Proving Temple's hypothesis for ¹Σ⁺, ³Σ⁺ and ³Π in BeHeH⁵⁺ (line, R = 2 bohr)

Two electrons move in the continuum around fixed nuclei: He, Be and H lie on a line in that order, with spacing R, where R = 2. In atomic units Ĥ = h₁ + h₂ + 1/r₁₂, with h = −∇²/2 − 2/r_He − 4/r_Be − 1/r_H. Energies omit the nuclear repulsion, 4/2 + 8/2 + 2/4 = 6.5. The point group is C∞v, of whose rotations about the z axis only multiples of 45° are used to sort the states. In each of the sectors ¹Σ⁺ (totally symmetric), ³Σ⁺ and ³Π (transforming like x), the levels are E₀ ≤ E₁ ≤ …, with each multiplet counted once. How much repulsion must a bound on E₁ keep for Temple's inequality to bound E₀?

Bounds are rounded outwards (lower ones and ρ down, upper ones up). Gaps and widths come from the printed numbers, and the gaps are rounded up.

For a normalized ψ of K symmetrized correlated Gaussians, λ = ⟨Ĥ⟩ is an upper bound and r = (Ĥ − λ)ψ is the residual. If λ < ρ ≤ E₁, then (Ĥ − E₀)(Ĥ − ρ) ≥ 0, which gives Temple's E₀ ≥ λ − ‖r‖²/(ρ − λ). Even with half its kinetic energy, h is certified to stay above −19.7. So with T the electrons' kinetic energy and any s > 0, Ĥ + c ≥ (T + s)/2 for c = 39.4 + s/2. Dividing the product by Ĥ + c discounts the residual's short wavelengths, and gives the weighted bound E₀ ≥ λ − μ(ρ + c)/(ρ − λ) for a certified μ ≥ 2⟨r|(T + s)⁻¹|r⟩. Both norms are rounded up far enough to cover the rounding of λ.

The states of h below −1.51 are counted by the eigenvalues above 1 of its Birman–Schwinger kernel. Expanding that in 1518 Sturmians, with a bound on the rest, shows that eigenvalue number 19 is at most 0.964, so there are only 18: 8×σ + 4×π + δ. Gaussian orbitals |i⟩ approximate those, and 6×σ + 3×π + δ more, marked °, allow for correlation. Bounds on their residuals prove h ≥ Σ eᵢ|i⟩⟨i| − 1.51(1 − P), where P projects on all 32. These are the main ones used below, with their radius about the centre of charge, their mean inverse distance from each kind of centre (which shows where they sit) and their e:

orbital | √⟨r²⟩ | ⟨1/r_He⟩ | ⟨1/r_Be⟩ | ⟨1/r_H⟩ | e
1σ | 0.516 | 0.50 | 4.00 | 0.50 | −9.508
2σ | 1.63 | 1.77 | 0.66 | 0.28 | −4.407
3σ | 1.67 | 0.40 | 0.97 | 0.86 | −3.472
1π | 1.30 | 0.49 | 1.04 | 0.45 | −3.391
4σ | 1.5 | 1.03 | 0.99 | 0.35 | −3.165
5σ | 2.3 | 0.37 | 0.63 | 1.01 | −2.356
2π | 2.1 | 0.64 | 0.56 | 0.36 | −2.304
6σ | 2.8 | 0.52 | 0.50 | 0.40 | −1.982
3π | 2.7 | 0.34 | 0.55 | 0.44 | −1.899
7σ | 2.9 | 0.45 | 0.46 | 0.43 | −1.748
4π | 2.8 | 0.44 | 0.42 | 0.38 | −1.563
9σ° | 2.2 | 0.76 | 0.72 | 0.41 | −1.140
5π° | 1.7 | 0.57 | 1.05 | 0.44 | −1.116
6π° | 2.3 | 0.57 | 0.86 | 0.37 | −0.792

Without repulsion a configuration has its bare energy, the sum of its e. A state with an electron outside P is only known to lie above −9.508 − 1.51 = −11.018, a ceiling on every bound from these orbitals. Bazley's projection restores part of the repulsion: by Cauchy–Schwarz, 1/r₁₂ is at least the operator that is (Q r₁₂ Q)⁻¹ on a set Q of configurations and 0 elsewhere, so that replacement lowers every level. A bound is set either by an eigenvalue of the matrix inside Q or by something left outside. Q starts from the lowest two configurations. Each later step adds the lowest one outside if that holds the bound down, and otherwise the one that gains most at that step. The first few give a certificate: with their bare energies D on a diagonal and a rounded matrix M ≥ Q r₁₂ Q, completing squares in D + M⁻¹ − x leaves as many negative ones as there are eigenvalues below x. That is done with the exact M⁻¹ and shown rounded, without terms under 0.0005, and rounding M and x can leave it a little below the table's row for the same configurations. The conclusions use each table's last row, and not these short certificates. Each table also shows how far below λ the two bounds on E₀ fall with that ρ, rounded up.

¹Σ⁺ has 14·15/2 (σ⊗σ) + 7·8/2 (π⊗π) + 2·3/2 (δ⊗δ) = 136 configurations. With K = 128 (16 s), λ = −16.6586786, ‖r‖² = 1.25, s = 10, c = 44.4 and μ = 2.04×10⁻⁶.

added to Q | its bare energy | ρ set by | ρ | ρ − λ | Temple gap | weighted gap
nothing |  | 1σ 2σ | −13.915 | 2.7436786 | 0.456 | 0.0000227
(1σ)² | −9.508 − 9.508 = −19.016 | 1σ 2σ | −13.915 | 2.7436786 | 0.456 | 0.0000227
1σ 2σ | −9.508 − 4.407 = −13.915 | Q's matrix | −13.362 | 3.2966786 | 0.380 | 0.0000193
1σ 4σ | −9.508 − 3.165 = −12.673 | Q's matrix | −13.344 | 3.3146786 | 0.378 | 0.0000192
1σ 5σ | −9.508 − 2.356 = −11.864 | Q's matrix | −13.340 | 3.3186786 | 0.377 | 0.0000191
1σ 9σ° | −9.508 − 1.140 = −10.648 | Q's matrix | −13.335 | 3.3236786 | 0.377 | 0.0000191
1σ 6σ | −9.508 − 1.982 = −11.490 | Q's matrix | −13.330 | 3.3286786 | 0.376 | 0.0000191
all 136 |  | Q's matrix | −13.312 | 3.3466786 | 0.374 | 0.0000190

Dropping the repulsion already gives ρ > λ. For the first three, with x = −13.345:

rows of M | rows of M⁻¹, to four decimals | diagonal of D + M⁻¹ − x
0.548  −0.063  −0.122 | 1.8748  0.1021  0.1719 | −3.7962
−0.063  1.819  −0.393 | 0.1021  0.5869  0.1554 | 0.0169
−0.122  −0.393  1.564 | 0.1719  0.1554  0.6919 | 1.3639

The quadratic form is about −3.796(v₁ − 0.027v₂ − 0.045v₃)² + 1.372(v₃ + 0.117v₂)² + 0.0009v₂². Outside Q nothing is below 1σ 3σ at −12.980, so E₁ ≥ −13.345, against the table's −13.344.

³Σ⁺ has 14·13/2 (σ⊗σ) + 7·6/2 (π⊗π) + 2·1/2 (δ⊗δ) = 113 configurations. With K = 256 (54 s), λ = −13.3171791, ‖r‖² = 0.868, s = 10, c = 44.4 and μ = 2.95×10⁻⁶.

added to Q | its bare energy | ρ set by | ρ | ρ − λ | Temple gap | weighted gap
nothing |  | 1σ 3σ | −12.980 | 0.3371791 | 2.58 | 0.0002749
1σ 2σ | −9.508 − 4.407 = −13.915 | 1σ 3σ | −12.980 | 0.3371791 | 2.58 | 0.0002749
1σ 3σ | −9.508 − 3.472 = −12.980 | 1σ 4σ | −12.673 | 0.6441791 | 1.35 | 0.0001453
1σ 4σ | −9.508 − 3.165 = −12.673 | Q's matrix | −12.288 | 1.0291791 | 0.844 | 0.0000921
1σ 6σ | −9.508 − 1.982 = −11.490 | Q's matrix | −12.278 | 1.0391791 | 0.836 | 0.0000912
1σ 5σ | −9.508 − 2.356 = −11.864 | Q's matrix | −12.269 | 1.0481791 | 0.829 | 0.0000905
1σ 7σ | −9.508 − 1.748 = −11.256 | Q's matrix | −12.262 | 1.0551791 | 0.823 | 0.0000899
all 113 |  | Q's matrix | −12.221 | 1.0961791 | 0.792 | 0.0000866

Dropping the repulsion already gives ρ > λ. For the first three, with x = −12.29:

rows of M | rows of M⁻¹, to four decimals | diagonal of D + M⁻¹ − x
1.836  −0.145  −0.369 | 0.5761  0.0590  0.1335 | −1.0489
−0.145  1.460  −0.019 | 0.0590  0.6911  0.0218 | 0.0011
−0.369  −0.019  1.601 | 0.1335  0.0218  0.6556 | 0.2726

The quadratic form is about −1.049(v₁ − 0.056v₂ − 0.127v₃)² + 0.290(v₃ + 0.101v₂)² + 0.0014v₂². Outside Q nothing is below 1σ 5σ at −11.864, so E₁ ≥ −12.29, against the table's −12.288.

³Π has 14·7 (σ⊗π) + 7·2 (π⊗δ) = 112 configurations. With K = 256 (82 s), λ = −12.022943, ‖r‖² = 1.43, s = 10, c = 44.4 and μ = 1.63×10⁻⁵. This ψ also reaches ³Φ, which Bazley's bound puts above −11.018.

added to Q | its bare energy | ρ set by | ρ | ρ − λ | Temple gap | weighted gap
nothing |  | 1σ 2π | −11.812 | 0.210943 | 6.78 | 0.002519
1σ 1π | −9.508 − 3.391 = −12.899 | 1σ 2π | −11.812 | 0.210943 | 6.78 | 0.002519
1σ 2π | −9.508 − 2.304 = −11.812 | 1σ 3π | −11.407 | 0.615943 | 2.33 | 0.000874
1σ 3π | −9.508 − 1.899 = −11.407 | Q's matrix | −11.329 | 0.693943 | 2.07 | 0.000777
1σ 5π° | −9.508 − 1.116 = −10.624 | Q's matrix | −11.306 | 0.716943 | 2.00 | 0.000753
1σ 6π° | −9.508 − 0.792 = −10.300 | Q's matrix | −11.304 | 0.718943 | 1.99 | 0.000751
1σ 4π | −9.508 − 1.563 = −11.071 | Q's matrix | −11.302 | 0.720943 | 1.99 | 0.000749
all 112 |  | Q's matrix | −11.294 | 0.728943 | 1.97 | 0.000741

Dropping the repulsion already gives ρ > λ. For the first three, with x = −11.33:

rows of M | rows of M⁻¹, to four decimals | diagonal of D + M⁻¹ − x
1.289  −0.174  −0.361 | 0.8165  0.0608  0.1159 | −0.7525
−0.174  2.116  0.116 | 0.0608  0.4783  −0.0135 | −0.0037
−0.361  0.116  2.482 | 0.1159  −0.0135  0.4204 | 0.3434

The quadratic form is about −0.753(v₁ − 0.081v₂ − 0.154v₃)² + 0.361(v₃ − 0.011v₂)² + 0.0012v₂². Outside Q nothing is below 1σ 4π at −11.071, so E₁ ≥ −11.33, against the table's −11.329.

Below, E₀ is enclosed by λ and the smallest gap. Separate Ritz calculations bound E₁ from above. The width of E₀'s enclosure is given relative to the ionization energy (the ion's ground energy, from a separate trial function, less this level's upper bound: −9.501 + 16.658 = 7.157 for ¹Σ⁺, −9.501 + 13.317 = 3.816 for ³Σ⁺, −9.501 + 12.022 = 2.521 for ³Π).

sector | leading configurations of E₀ → E₁ (uncertified) | E₀ | width | E₁ | E₁ − E₀
¹Σ⁺ | (1σ)² (98%) → 1σ 2σ (96%) | [−16.6586976, −16.6586786] | 0.00027% | [−13.312, −13.293] | [3.346, 3.366]
³Σ⁺ | 1σ 2σ (98%) → 1σ 3σ (94%) | [−13.3172657, −13.3171791] | 0.0023% | [−12.221, −12.201] | [1.096, 1.117]
³Π | 1σ 1π (95%) → 1σ 2π (97%) | [−12.023684, −12.022943] | 0.029% | [−11.294, −11.258] | [0.728, 0.766]

The second Ritz value of ψ's Gaussians, −13.237 in ¹Σ⁺ and −12.194 in ³Σ⁺, is above E₁ and would be a false ρ. The lowest triplet is ³Σ⁺, as the same methods give ³Π ≥ −12.023684 and at least −11.018 in every other sector.